Casimir inequalities for the spin-(1, ½) Heisenberg ladder with second-neighbour leg bonds

Each cell n ∈ ℤ has spins aₙ and bₙ of lengths 1 and ½ (ħ = 1), and

H = Σₙ [aₙ·aₙ₊₁ + bₙ·bₙ₊₁ + 2 aₙ·bₙ + aₙ·aₙ₊₂ + bₙ·bₙ₊₂].

Bound the ground-state energy per cell, e, in exact rationals by adding angular momenta.

Bounds and percentage ranges are rounded outwards (lower ends down, upper ends up), but a fraction's decimal after ≈ is rounded to the nearest. The gap and percentages come from the printed bounds.

Averaged over n, let x = ⟨aₙ·aₙ₊₁⟩, y = ⟨bₙ·bₙ₊₁⟩, z = ⟨aₙ·bₙ⟩, u = ⟨aₙ·aₙ₊₂⟩ and v = ⟨bₙ·bₙ₊₂⟩, so that e = x + y + 2z + u + v. A block here is two groups of spins, with one coupling inside each and one between them. The pairs in a group of total length A add up to [A(A + 1) − Σs(s + 1)]/2, and groups of lengths A ≥ B have a scalar product in [−B(A + 1), AB]. A block's lowest level, averaged over its images under the lattice's symmetries, is a linear inequality on the means, and a linear program combines these.

Single bonds give x ≥ −2, y ≥ −3/4, z ≥ −1, u ≥ −2 and v ≥ −3/4, so e ≥ −2 − 3/4 − 2 − 2 − 3/4 = −15/2 = −7.5.

Blocks of three spins:
- With a₁ + a₃ of length 0, 1 or 2, a₂·(a₁ + a₃) + 2 a₁·a₃ is at least 0 − 4 = −4, −2 − 2 = −4 or −3 + 2 = −1, so x + u ≥ −2 (the last optimum had −4).
- (b₁ + b₂ + b₃)² ≥ 3/4 (spin ½ or more) puts its three pairs' sum at or above (3/4 − 3×3/4)/2, so 2y + v ≥ −3/4 (was −9/4).
- b₃·(b₁ + a₃) ≥ −½×(3/2 + 1), so z + v ≥ −5/4 (was −7/4).
Then e = (x + u) + (1/2)(2y + v) + (3/2)z + (1/2)(z + v) ≥ −2 − 3/8 − 3/2 − 5/8 = −9/2 = −4.5. An optimal point is x = −1, y = −1/4, z = −1, u = −1, v = −1/4.

Blocks of four spins:
- With a₂ + a₃ of length 0, 1 or 2, 2 (a₁ + a₄)·(a₂ + a₃) + 3 a₂·a₃ is at least 0 − 6 = −6, −6 − 3 = −9 or −12 + 3 = −9, so 7x + 4u ≥ −9 (was −11).
- a₃·(a₁ + b₃ + a₅) ≥ −1×(5/2 + 1), so z + 2u ≥ −7/2.
Then e = (1/7)(7x + 4u) + (1/2)(2y + v) + (9/7)z + (3/14)(z + 2u) + (1/2)(z + v) ≥ −9/7 − 3/8 − 9/7 − 3/4 − 5/8 = −121/28 ≈ −4.3214. An optimal point is x = −4/7, y = −1/4, z = −1, u = −5/4, v = −1/4. Such blocks of five or six gain nothing in x, y, z, u and v alone.

Bring in the uncoupled p = ⟨aₙ·bₙ₊₁ + bₙ·aₙ₊₁⟩/2, which must cancel in the end:
- With a₁ + a₂ + b₂ of length ½, 3/2 or 5/2, 3 (b₁ + a₃)·(a₁ + a₂ + b₂) + 5 (a₁·a₂ + a₁·b₂ + a₂·b₂) is at least −15/4 − 10 = −55/4, −45/4 − 5/2 = −55/4 or −63/4 + 10 = −23/4, so 8x + 3y + 8z + 3u + 11p ≥ −55/4.
- With b₁ + a₂ + b₃ of length 0, 1 or 2, 4 b₂·(b₁ + a₂ + b₃) + b₁·a₂ + b₁·b₃ + a₂·b₃ is at least 0 − 7/4 = −7/4, −4 − 3/4 = −19/4 or −6 + 5/4 = −19/4, so 8y + 4z + v + 2p ≥ −19/4.
- b₃·(b₁ + a₃ + b₅) ≥ −½×(2 + 1), so z + 2v ≥ −3/2.
- With a₁ + a₃ of length 0, 1 or 2, −2 b₂·(a₁ + a₃) + a₁·a₃ is at least 0 − 2 = −2, −1 − 1 = −2 or −2 + 1 = −1, so u − 4p ≥ −2.
Then e = (1/8)(8x + 3y + 8z + 3u + 11p) + (5/64)(8y + 4z + v + 2p) + (31/256)(z + 2u) + (27/128)(z + v) + (91/256)(z + 2v) + (49/128)(u − 4p) ≥ −55/32 − 95/256 − 217/512 − 135/512 − 273/512 − 49/64 = −2087/512 ≈ −4.0762. An optimal point is x = −239/512, y = −7/64, z = −1, u = −5/4, v = −1/4, p = 3/16.

Bring in the uncoupled q = ⟨aₙ·bₙ₊₂ + bₙ·aₙ₊₂⟩/2, r = ⟨aₙ·aₙ₊₃⟩ and t = ⟨aₙ·aₙ₊₄⟩, which must cancel in the end:
- With a₁ + a₂ + b₃ + a₄ + a₅ of length ½, 3/2, 5/2, 7/2 or 9/2, 7 a₃·(a₁ + a₂ + b₃ + a₄ + a₅) + 2 (a₁·a₂ + a₁·b₃ + a₁·a₄ + a₁·a₅ + a₂·b₃ + a₂·a₄ + a₂·a₅ + b₃·a₄ + b₃·a₅ + a₄·a₅) is at least −15, −45/2, −49/2, −49/2 or −45/2, so 18x + 7z + 16u + 4p + 4q + 4r + 2t ≥ −49/2.
- With a₁ + a₂ + a₄ + a₅ of length 0, 1, 2, 3 or 4, −6 b₃·(a₁ + a₂ + a₄ + a₅) + a₁·a₂ + a₁·a₄ + a₁·a₅ + a₂·a₄ + a₂·a₅ + a₄·a₅ is at least −4, −6, −7, −7 or −6, so 2x + u − 12p − 12q + 2r + t ≥ −7.
- With a₁ + a₂ of length 0, 1 or 2, −2 a₅·(a₁ + a₂) + a₁·a₂ is at least 0 − 2 = −2, −2 − 1 = −3 or −4 + 1 = −3, so x − 2r − 2t ≥ −3.
- With a₁ + b₁ + a₃ + b₃ of length 0, 1, 2 or 3, −2 b₂·(a₁ + b₁ + a₃ + b₃) + a₁·b₁ + a₁·a₃ + a₁·b₃ + b₁·a₃ + b₁·b₃ + a₃·b₃ is at least 0 − 11/4 = −11/4, −1 − 7/4 = −11/4, −2 + 1/4 = −7/4 or −3 + 13/4 = 1/4, so −4y + 2z + u + v − 4p + 2q ≥ −11/4.
- With b₁ + b₂ + a₃ of length 0, 1 or 2, 4 b₃·(b₁ + b₂ + a₃) + b₁·b₂ + b₁·a₃ + b₂·a₃ is at least 0 − 7/4 = −7/4, −4 − 3/4 = −19/4 or −6 + 5/4 = −19/4, so 5y + 4z + 4v + p + q ≥ −19/4.
- With a₁ + b₃ + a₅ of length ½, 3/2 or 5/2, 5 a₃·(a₁ + b₃ + a₅) + 2 (a₁·b₃ + a₁·a₅ + b₃·a₅) is at least −5 − 4 = −9, −25/2 − 1 = −27/2 or −35/2 + 4 = −27/2, so 5z + 10u + 4q + 2t ≥ −27/2.
- With a₁ + b₂ of length ½ or 3/2, −3 a₄·(a₁ + b₂) + 2 a₁·b₂ is at least −3/2 − 2 = −7/2 or −9/2 + 1 = −7/2, so 2p − 3q − 3r ≥ −7/2.
- With a₁ + a₅ of length 0, 1 or 2, −4 b₃·(a₁ + a₅) + a₁·a₅ is at least 0 − 2 = −2, −2 − 1 = −3 or −4 + 1 = −3, so −8q + t ≥ −3.
Then e = (629/13132)(18x + 7z + 16u + 4p + 4q + 4r + 2t) + (451/19698)(2x + u − 12p − 12q + 2r + t) + (37/402)(x − 2r − 2t) + (1/21)(−4y + 2z + u + v − 4p + 2q) + (5/21)(5y + 4z + 4v + p + q) + (1507/2814)z + (153/9380)(5z + 10u + 4q + 2t) + (25/1407)(2p − 3q − 3r) + (461/14070)(−8q + t) ≥ −629/536 − 451/2814 − 37/134 − 11/84 − 95/84 − 1507/2814 − 4131/18760 − 25/402 − 461/4690 = −21319/5628 ≈ −3.7880.

All two-group blocks of up to six among nine consecutive spins (ordered a₁, b₁, a₂, …), with 13 unknowns, give e ≥ −3.7800 from 13 inequalities, a separate certificate that is not printed. The uncoupled p, q, r and t were picked with hindsight, by trying subsets of the means in this program's certificate.

From above, take products of blocks in which two groups at full length are coupled to their least total spin. The projection theorem gives the moments, and a bond between blocks has their product. Periods of 1, 2, 3 and 4 cells were searched.
- Single spins, repeated every four cells: point a₁, a₂, b₃, b₄ up and b₁, b₂, a₃, a₄ down. Then x = (2×1 − 2×1)/4 = 0, y = (2×1/4 − 2×1/4)/4 = 0, z = −1/2, u = −1 and v = −1/4, so e ≤ −9/4 = −2.25.
- Pairs, repeated every four cells: couple a₁ with b₁ to total spin ½, pointing up, so that ⟨a₁·b₁⟩ = −1, ⟨aᶻ₁⟩ = 2/3 and ⟨bᶻ₁⟩ = −1/6; likewise a₂ with b₂, pointing down; likewise a₃ with b₃, pointing down; likewise a₄ with b₄, pointing up. Then x = (−2×4/9 + 2×4/9)/4 = 0, y = (−2×1/36 + 2×1/36)/4 = 0, z = −1, u = −4/9 and v = −1/36, so e ≤ −89/36 ≈ −2.4722.
- Up to four spins, repeated every two cells: couple a₁ + b₂ (spin 3/2) with b₁ + a₂ (spin 3/2) to a singlet, so that, for example, ⟨a₁·a₂⟩ = −5/3, ⟨b₁·b₂⟩ = −5/12 and ⟨a₁·b₁⟩ = −5/6. Then x = (−5/3 + 0)/2 = −5/6, y = (−5/12 + 0)/2 = −5/24, z = −5/6, u = 0 and v = 0, so e ≤ −65/24 ≈ −2.7083.

Numerically, weighted clusters of 10 spins certify e ≥ −3.470 (1 s for the best cluster tried), and a matrix-product state of bond dimension 32 certifies e ≤ −3.271 (2 s). The gap between the rational bounds −3.7800 (from all two-group blocks) and −65/24 is 1.07, about 33% of |e| ≈ 3.271. By the numerical bounds, the rational lower bound's own error is 28 to 48% of that gap.

The matrix-product state has x = −0.304, y = −0.081, z = −0.879, u = −0.935, v = −0.193, p = 0.123, q = 0.345, r = 0.381 and t = 0.354 (uncertified). Its excess over −21319/5628, which includes its own error, is the sum of each inequality's slack times its multiplier:

inequality | slack | multiplier | product
18x + 7z + 16u + 4p + 4q + 4r + 2t ≥ −49/2 | 2.019 | 629/13132 | 0.097
2x + u − 12p − 12q + 2r + t ≥ −7 | 0.957 | 451/19698 | 0.022
x − 2r − 2t ≥ −3 | 1.226 | 37/402 | 0.113
−4y + 2z + u + v − 4p + 2q ≥ −11/4 | 0.386 | 1/21 | 0.018
5y + 4z + 4v + p + q ≥ −19/4 | 0.525 | 5/21 | 0.125
z ≥ −1 | 0.121 | 1507/2814 | 0.065
5z + 10u + 4q + 2t ≥ −27/2 | 1.843 | 153/9380 | 0.030
2p − 3q − 3r ≥ −7/2 | 1.568 | 25/1407 | 0.028
−8q + t ≥ −3 | 0.594 | 461/14070 | 0.019

These products, from the rounded means, add up to 0.517.

With coupling J on the x, y, u and v bonds, e = Jx + Jy + 2z + Ju + Jv. Keep to coupled pairs. Other blocks then matter too:
- b₃·(b₁ + b₅) ≥ −½×(1 + 1), so v ≥ −1/2.

J | optimal x, y, z, u, v | e ≥
0 to 56/13 | −4/7, −1/4, −1, −5/4, −1/4 | −2 − (65/28)J
56/13 to 8 | −3/7, −1/8, −1/2, −3/2, −1/2 | −1 − (143/56)J